Anharmonic zero-point energy of carbonyl chloride fluoride

In dimensionless normal coordinates q ∈ ℝ⁶, without rotational and Coriolis terms, model carbonyl chloride fluoride (SMILES O=C(F)Cl) by H = Σωᵢ(pᵢ² + qᵢ²)/2 + V₃ + V₄ + 0.15Σqᵢ⁶, with pᵢ = −i∂ᵢ. In cm⁻¹, ω₁ = 1914 (C–O stretch), ω₂ = 1083 (C–F stretch), ω₃ = 758 (mixed), ω₄ = 674 (bend), ω₅ = 492 (mixed) and ω₆ = 408 (bend), and

V₃ = −108q₁³ − 38q₁²q₂ − 32q₁²q₃ + 97q₁q₂² − 41q₁q₂q₃ + 26q₁q₃² + 46q₁q₃q₆ + 69q₁q₄² − 54q₂³ − 77q₂²q₃ + 53q₂q₃q₅ + 20q₂q₄² − 16q₃³ − 19q₃²q₅ − 34q₃q₅² − 9.5q₅³,
V₄ = 8.4q₁⁴ − 3.1q₁²q₂² − 5.6q₁²q₃² − 21q₁²q₄² − 3.9q₁²q₅² − 4.1q₁²q₆² + 5q₂⁴ + 4.3q₂²q₃² − 5.5q₂²q₄² + 2.4q₂²q₅² − 2.6q₂²q₆² + 0.87q₃⁴ − 0.53q₃²q₄² + 3.1q₃²q₅² + 1.7q₄⁴ + 0.48q₅⁴ + 0.58q₅²q₆² + 0.36q₆⁴.

These are the leading terms, rounded, of a fit to B3LYP/def2-TZVPP gradients, and the sextic wall is added by hand. Bound the lowest eigenvalue E. All claims are about this model, not about experiment.

Bounds, including any figure marked "at least", are rounded outwards (lower ones down, upper ones up), and the threshold for t is rounded up. Widths and percentages come from the printed numbers.

The wall is needed. Without it, the potential along q = t(1, 0, 0, 1, 0, 0) is 1294t² − 39t³ − 10.9t⁴, negative beyond t = 9.26, so a wave packet moved out there has arbitrarily low energy.

The harmonic ground state has energy 2664.5, plus ¾(8.4 + 5 + 0.87 + 1.7 + 0.48 + 0.36) + ¼(−3.1 − 5.6 − 21 − 3.9 − 4.1 + 4.3 − 5.5 + 2.4 − 2.6 − 0.53 + 3.1 + 0.58) = 3.62 from V₄ and 1.6875 from the wall. So E ≤ 2669.8075. At second order, V₃'s mean slopes lower this by 66²/3828 + 90²/2166 + 95.5²/1516 + 23.75²/984 = 11.46677, and its three-quantum states by 4.49820 (1.52351 from q₁³). The result, 2653.84253, is no bound.

For polynomials Wᵢ(q), ‖(∂ᵢ + Wᵢ)ψ‖² ≥ 0 says that pᵢ² ≥ ∂ᵢWᵢ − Wᵢ². So E ≥ L if the potential plus Σωᵢ(∂ᵢWᵢ − Wᵢ²)/2 − L is a sum of squares. A semidefinite program finds W and Gram matrices of sizes 62 and 22, which are then made exact and checked. The slack is the distance from L to the best upper bound, 2653.84, relative to the 16.0 by which the harmonic state lies above that.

terms in Wᵢ | coefficients | L | slack | time
linear | 31 | 1766.8 | 5540% | 1.4 s
linear, and qᵢ², qᵢ³ | 42 | 2406.2 | 1550% | 1.3 s
any quadratic (without qᵢ³) | 116 | 2475.5 | 1110% | 1.6 s
cubic in qᵢ and one other mode | 162 | 2614.4 | 247% | 2.0 s
any cubic | 332 | 2652.7 | 7.1% | 6.5 s

Ritz's method gives E ≤ 2658.43 with up to 2 quanta (28 states), 2653.86 with up to 4 quanta (210 states) and 2653.84 with up to 6 quanta (924 states). Up to 10 quanta change none of these digits.

The last certificate's largest terms are

W₁ ≈ 0.996q₁ − 0.056q₁² − 0.032 + 0.024q₂²
W₂ ≈ 0.998q₂ − 0.058 − 0.052q₂q₃ − 0.05q₂²
W₃ ≈ q₃ − 0.088 − 0.028q₂² + 0.022q₂q₅
W₄ ≈ q₄ + 0.041q₁q₄ + 0.017q₂q₄ − 0.017q₁²q₄
W₅ ≈ 0.997q₅ − 0.039q₃q₅ − 0.033 + 0.026q₂q₃
W₆ ≈ 1.002q₆ + 0.011q₁q₃ − 0.007q₁²q₆ − 0.007q₂²q₆

To first order, −108q₁³ calls for 3·(−108)/5742 = −0.056 as the coefficient of q₁² in W₁; the optimum has −0.056. The dual program is a relaxation: it minimizes the energy over moments of q that obey just these inequalities. The next table gives the fall in L when one Wᵢ alone is kept linear, and uncertified moments for linear W / cubic W / the best Ritz state.

mode | loss | ⟨q⟩ | ⟨q²⟩ | ⟨q⁴⟩
1 (1914) | 150 | −0.040 / 0.034 / 0.034 | 0.835 / 0.509 / 0.508 | 23.26 / 0.75 / 0.78
2 (1083) | 77 | 0.047 / 0.085 / 0.084 | 0.838 / 0.516 / 0.515 | 26.25 / 0.79 / 0.81
3 (758) | 14 | 0.080 / 0.128 / 0.128 | 0.746 / 0.520 / 0.520 | 20.65 / 0.81 / 0.81
4 (674) | 0.89 | 0 | 0.913 / 0.505 / 0.504 | 31.67 / 0.78 / 0.76
5 (492) | 8.4 | 0.012 / 0.048 / 0.048 | 0.640 / 0.506 / 0.505 | 8.57 / 0.77 / 0.77
6 (408) | 0.37 | 0.026 / −0.0004 / −0.0004 | 0.656 / 0.502 / 0.501 | 9.95 / 0.76 / 0.75

Of the first row's slack, the second row (one-mode terms) removes 72%, and the fourth (those and pairs of modes) 96%. For this model of carbonyl chloride fluoride, 2652.7 ≤ E ≤ 2653.84, a width of 0.043% of E. The harmonic value 2664.5 is too high by at least 10, and the second-order one is too high by at least 0.0025. With the wall raised from 0.15, the same methods give [2655.0, 2657.4] (width 2.4) at 0.45 and [2662.3, 2669.2] (width 6.9) at 1.5.

Gaps and ratios use the printed bounds unless stated. Intermediate decimals and uncertified values are each rounded from full precision. The final lower bound is the row 'any cubic', and needs its whole certificate, not just the terms printed.